Two electrons in an elliptic quantum dot

Two electrons in a trap with frequencies 1 and 1.5 have the relative Hamiltonian H = p² + ¼[x² + 2.25y²] + λ/r on ℝ², in oscillator units, with λ = 6. E₁ ≤ E₂ ≤ … are its singlet levels that are even in x and even in y.

Bounds, including ρ, are rounded outwards (lower ones down, upper ones up). Gaps come from the printed numbers.

At λ = 0, the levels (i + ½) + 1.5(j + ½), with i even and j even, begin with 1.25 at (0, 0), 3.25 at (2, 0), 4.25 at (0, 2), 5.25 at (4, 0), 6.25 at (2, 2), 7.25 at (0, 4), 7.25 at (6, 0) and 8.25 at (4, 2). The tangent 6/r ≥ 9/2.33 − 3r²/2.33³ takes 0.94867 off each squared trap frequency, leaving modes 0.2266 and 1.1408. So E₁ ≥ 4.546 from 3.8627 + 0.5 × 0.2266 + 0.5 × 1.1408 and E₂ ≥ 4.999 from 3.8627 + 2.5 × 0.2266 + 0.5 × 1.1408.

Trial functions are rᵏ cos lθ exp(−0.3r²), with θ the angle from the x axis and |l| ≤ k ≤ D, where the two lowest powers of l = 0 enter only as 1 + λr to keep ⟨H²⟩ finite. H sends rᵏ to (l² − k²)rᵏ⁻² + λrᵏ⁻¹ + (1.2k + 1.2)rᵏ + (0.2025 − 0.3125 cos²θ)rᵏ⁺², and between l = 0, 2 and 4, cos²θ has diagonal 1/2, 1/2, 1/2 and couplings √(1/8) and 1/4.

Levels rise with λ, and if Eₙ₊₁ ≥ ρ, a state with mean η < ρ and variance σ² proves Eₙ ≥ η − σ²/(ρ − η). So start from E₈ ≥ 8.25, and raise λ while the Ritz value of E₇ (D = 28) stays under that.
λ | Ritz values just below η | η − σ²/(ρ − η) | from here on
1.4 | 5.26, 6.06, 6.92, 7.86 | 8.1735 − (1.5×10⁻¹⁷)/(8.25 − 8.1735) | E₇ ≥ 8.173
2 | 4.54, 5.62, 6.39, 7.20 | 8.1164 − (1.9×10⁻¹⁷)/(8.173 − 8.1164) | E₆ ≥ 8.116
3.9 | 4.30, 5.56, 6.58, 7.33 | 8.0479 − (1.3×10⁻¹⁸)/(8.116 − 8.0479) | E₅ ≥ 8.047
5.5 | 5.09, 6.36, 7.28 | 8.0169 − (1.7×10⁻¹⁸)/(8.047 − 8.0169) | E₄ ≥ 8.016

At λ = 6, take ρ = 8.016. On the lowest three Ritz vectors, each negative eigenvalue μ of H − ρ against (H − ρ)² gives one of Lehmann's lower bounds ρ + 1/μ, from E₃ down. E₁'s gap is relative to its Coulomb shift 4.07.
D | functions | E₃ | E₂ | E₁ | σ² for E₁ | gap | time
4 | 8 | [6.70, 7.67] | [5.57, 6.66] | [5.242, 5.331] | 0.041 | 2.2% | 7 ms
6 | 15 | [7.34, 7.51] | [6.579, 6.597] | [5.32197, 5.32264] | 0.0017 | 0.016% | 10 ms
8 | 24 | [7.4834, 7.4935] | [6.59220, 6.59285] | [5.322390, 5.322408] | 4.6×10⁻⁵ | 0.00044% | 10 ms
12 | 48 | [7.492768, 7.492782] | [6.59273059, 6.59273114] | [5.322402720, 5.322402729] | 2.2×10⁻⁸ | 2.2×10⁻⁷% | 20 ms
Neither 3.25 nor 4.999 could have served as Temple's ρ for E₁. E₁'s trial state has weights 0.7368, 0.2508, 0.0120, 0.0004 in l = 0, 2, 4, 6, and under 0.0001 in each other l.